Cutting a 10-site piece of the triangular lattice into fragments: lower bounds in the Hubbard model

The sites, with one orbital each, lie on a triangular grid:

 1   2   3   4   5
   6   7   8   9
        10

The 17 nearest-neighbour bonds are 1–2–3–4–5, 6–7–8–9, 1–6, 2–6, 2–7, 3–7, 3–8, 4–8, 4–9, 5–9, 7–10 and 8–10. The Hamiltonian is H = −t Σ hᵢⱼ + Σ εᵢnᵢ + U Σ nᵢ↑nᵢ↓, where hᵢⱼ = Σσ (c†ᵢσ cⱼσ + h.c.) hops along a bond. Here t = −1 and U = 4, so energies are in units of |t|. The site energy εᵢ is −3 on site 10, and 0 elsewhere.

We bound E₀, the lowest energy of this finite lattice model with 10 electrons, using interacting pieces of at most six sites.

Bounds are rounded outwards (lower ones down, upper ones up), unless marked “about”. Gaps and percentages come from the printed numbers.

From above, the best determinant found, which breaks spin symmetry with |n↑ − n↓| up to 0.79, gives −9.778 and a Lanczos vector of spin 0 over 63,504 determinants gives E₀ ≤ −10.778, with a hopping energy of −11.8. For a lower bound, put xᵢ = nᵢ − 1 and qᵢ = xᵢ²/2. Since Σxᵢ = 0, the on-site terms equal 4Σqᵢ − 3x₁₀ − 3, and any multiple μΣxᵢ can be subtracted. If H is cut into pieces, E₀ is at least the sum of their lowest eigenvalues, each taken over all electron numbers N and spins S (Anderson's bound).

Start with the stars (a site and its neighbours). A piece that lies inside a larger one is dropped. Each term is shared equally among those of the five pieces that contain it. Here μ = −0.6, which leaves a constant of −3. Like pieces share a row.

piece | how many | N, S | energy ≥
h₁₂ + h₁₆ + (1/3)(h₂₃ + h₂₇) + 0.5(h₂₆ + h₆₇) + 0.25h₃₇ + 4q₁ + (4/3)q₂ + 0.8q₃ + 2q₆ + q₇ + 0.6x₁ + 0.2x₂ + 0.12x₃ + 0.3x₆ + 0.15x₇ | 2 | 5, 1/2 | −2.173
(1/3)(h₂₃ + h₂₇ + h₃₄ + h₄₈ + h₇₈) + 0.25(h₃₇ + h₃₈) + (4/3)(q₂ + q₄) + 0.8q₃ + q₇ + q₈ + 0.2(x₂ + x₄) + 0.12x₃ + 0.15(x₇ + x₈) | 1 | 5, 1/2 | −1.087
(1/3)(h₂₃ + h₂₇ + h₇₈) + 0.5(h₂₆ + h₆₇ + h₇,₁₀ + h₈,₁₀) + 0.25(h₃₇ + h₃₈) + (4/3)q₂ + 0.8q₃ + 2(q₆ + q₁₀) + q₇ + q₈ + 0.2x₂ + 0.12x₃ + 0.3x₆ + 0.15(x₇ + x₈) − 1.2x₁₀ | 2 | 6, 0 | −2.258

So E₀ ≥ −3 − 2×2.173 − 1.087 − 2×2.258 = −12.949. The pieces' ground states disagree: ⟨h₃₇⟩ is −1.25 in {1, 2, 3, 6, 7} but 0.14 in {2, 3, 6, 7, 8, 10} (the symmetry-averaged trial state has −0.36), and ⟨q₇⟩ is 0.129 in {2, 3, 4, 7, 8} but 0.187 in {2, 3, 6, 7, 8, 10} (the trial state has 0.164). Moving a little of a term to the piece where it contributes the higher energy raises the sum.

The next table tunes the shares, then adds a free-electron piece that spans the whole graph (its minimum is −Σ|one-electron levels|), and then lets overlapping pieces trade terms Sᵢ·Sⱼ, xᵢxⱼ and longer hops that cancel in the sum. Each entry has its own tuned μ.

pieces | how many | sites in each | equal | tuned | free piece | trades | gap/hopping energy | seconds
bonds | 17 | 2 | −28.82 | −28.45 | −16.10 | −16.10 | 45% | 0.8
stars | 5 | 5–6 | −12.93 | −11.88 | −11.88 | −11.65 | 7.4% | 6.0
connected triples | 31 | 3 | −18.98 | −14.46 | −13.65 | −13.58 | 24% | 3.9
triangles | 8 | 3 | −15.95 | −14.75 | −13.67 | −13.66 | 24% | 0.8
connected sets of four | 53 | 4 | −18.49 | −12.60 | −12.55 | −12.37 | 13% | 18
fused triangles (joined in pairs where they share a bond) | 7 | 4 | −13.92 | −12.97 | −12.80 | −12.66 | 16% | 1.0

For the stars, the three steps remove 49%, 0% and 11% of the equal shares' gap. Without the free piece, the tuned bonds do worse than simply dropping U, which gives about −19.22.

Here is a whole certificate on the stars, with the shares from the column “tuned” rounded. Here μ = −0.6, which leaves a constant of −3. Copies are images under the symmetry (1↔5, 2↔4, 6↔9, 7↔8). A piece's slack is its mean in the symmetry-averaged trial state less its bound.

piece | copies | N, S | energy ≥ | slack
h₁₂ + h₁₆ + h₂₆ + 0.4h₂₃ + 0.7h₂₇ + 0.2h₃₇ + 0.8h₆₇ + 4q₁ + 3.05q₂ + 0.6q₃ + 3.75q₆ + 1.05q₇ + 0.6(x₁ + x₂) − 0.05x₃ + 0.65x₆ + 0.15x₇ | 2 | 5, 1/2 | −2.339 | 0.274
0.5(h₂₃ + h₃₄) + 0.1(h₂₇ + h₄₈ + h₇₈) + 0.25(h₃₇ + h₃₈) + 0.65(q₂ + q₄) + 2.4q₃ + 0.2(q₇ + q₈) + 0.05(x₂ + x₄) + 0.6x₃ | 1 | 5, 1/2 | −1.041 | 0.206
0.1h₂₃ + 0.2(h₂₇ + h₆₇) + 0.3h₃₇ + 0.25h₃₈ + 0.45h₇₈ + 0.6h₇,₁₀ + 0.4h₈,₁₀ + 0.3q₂ + 0.2q₃ + 0.25q₆ + 1.8q₇ + 0.95q₈ + 2q₁₀ − 0.05(x₂ + x₆) + 0.05x₃ + 0.3x₇ + 0.15x₈ − 1.2x₁₀ | 2 | 6, 0 | −1.605 | 0.199

So E₀ ≥ −3 − 2×2.339 − 1.041 − 2×1.605 = −11.929. The slacks of all copies add up to 1.152, which is this certificate's gap up to rounding, and 48% of that lies in the piece on {1, 2, 3, 6, 7} and its image. The best entry in the table of all the cuts gives −11.65 ≤ E₀ ≤ −10.778.